The saturation field of the spin-½ Heisenberg two-leg ladder

Each cell n ∈ ℤ has spins aₙ and bₙ of length ½ (ħ = 1), and

H = H₀ − h Sᶻ_total, with H₀ = Σₙ [aₙ·aₙ₊₁ + bₙ·bₙ₊₁ + 0.5 aₙ·bₙ].

Bracket h_sat, the least h at which the polarized state is a ground state.

Upper bounds are rounded up, after adding a tiny safety margin.

The polarized state has ⟨H₀⟩ = 2 × 1/4 + 0.5 × 1/4 = 0.625 per cell. A magnon (one spin lowered by a step) of momentum k costs an eigenvalue of h + T, where the Hermitian matrix T has

T_aa = −1.25 + cos k, T_bb = −1.25 + cos k, T_ab = 0.25.

With u = cos k, det(h + T) = (h + u − 1)(h + u − 1.5). This is h(h − 0.5) at k = 0 and (h − 2)(h − 2.5) at k = π. Over all k, the largest root in h occurs at k = π. Below it a magnon lowers the energy, so h_sat ≥ h₁ = 2.5, where det(h + T) = (u + 1)(u + 1.5).

For each spin let ν = ½ − Sᶻ and β = S⁺. Then, summing the quadratic form over sites, H = const + β†(h + T)β + V, with

V = Σₙ [ν(aₙ)ν(aₙ₊₁) + ν(bₙ)ν(bₙ₊₁) + 0.5 ν(aₙ)ν(bₙ)].

At h = 2.5, with |A|² = A†A, β†(h + T)β = Σₙ [(1/2) |a⁺ₙ + a⁺ₙ₊₁|² + (1/2) |b⁺ₙ + b⁺ₙ₊₁|² + (1/4) |a⁺ₙ + b⁺ₙ|²]. Every part is nonnegative at h₁, so h_sat = h₁ exactly.

For comparison, H is the sum of the translates of

K = a₁·a₂ + b₁·b₂ + (1/4) (a₁·b₁ + a₂·b₂) − h[(1/2) (aᶻ₁ + aᶻ₂ + bᶻ₁ + bᶻ₂)],

whose polarized state lies below all its states with 1, 2, 3 and 4 magnons beyond h ≈ 2.50000, 2.151, 0.833 and 0.000, so h_sat ≤ 2.50001.

With coupling g on aₙ·bₙ, the cluster a₁…b₃ confirms each h₁ as h_sat to 0.00001:

g | h₁ | reached at
−0.5 | 2 | k = π
0.25 | 2.25 | k = π
0.75 | 2.75 | k = π
1 | 3 | k = π
1.5 | 3.5 | k = π
2 | 4 | k = π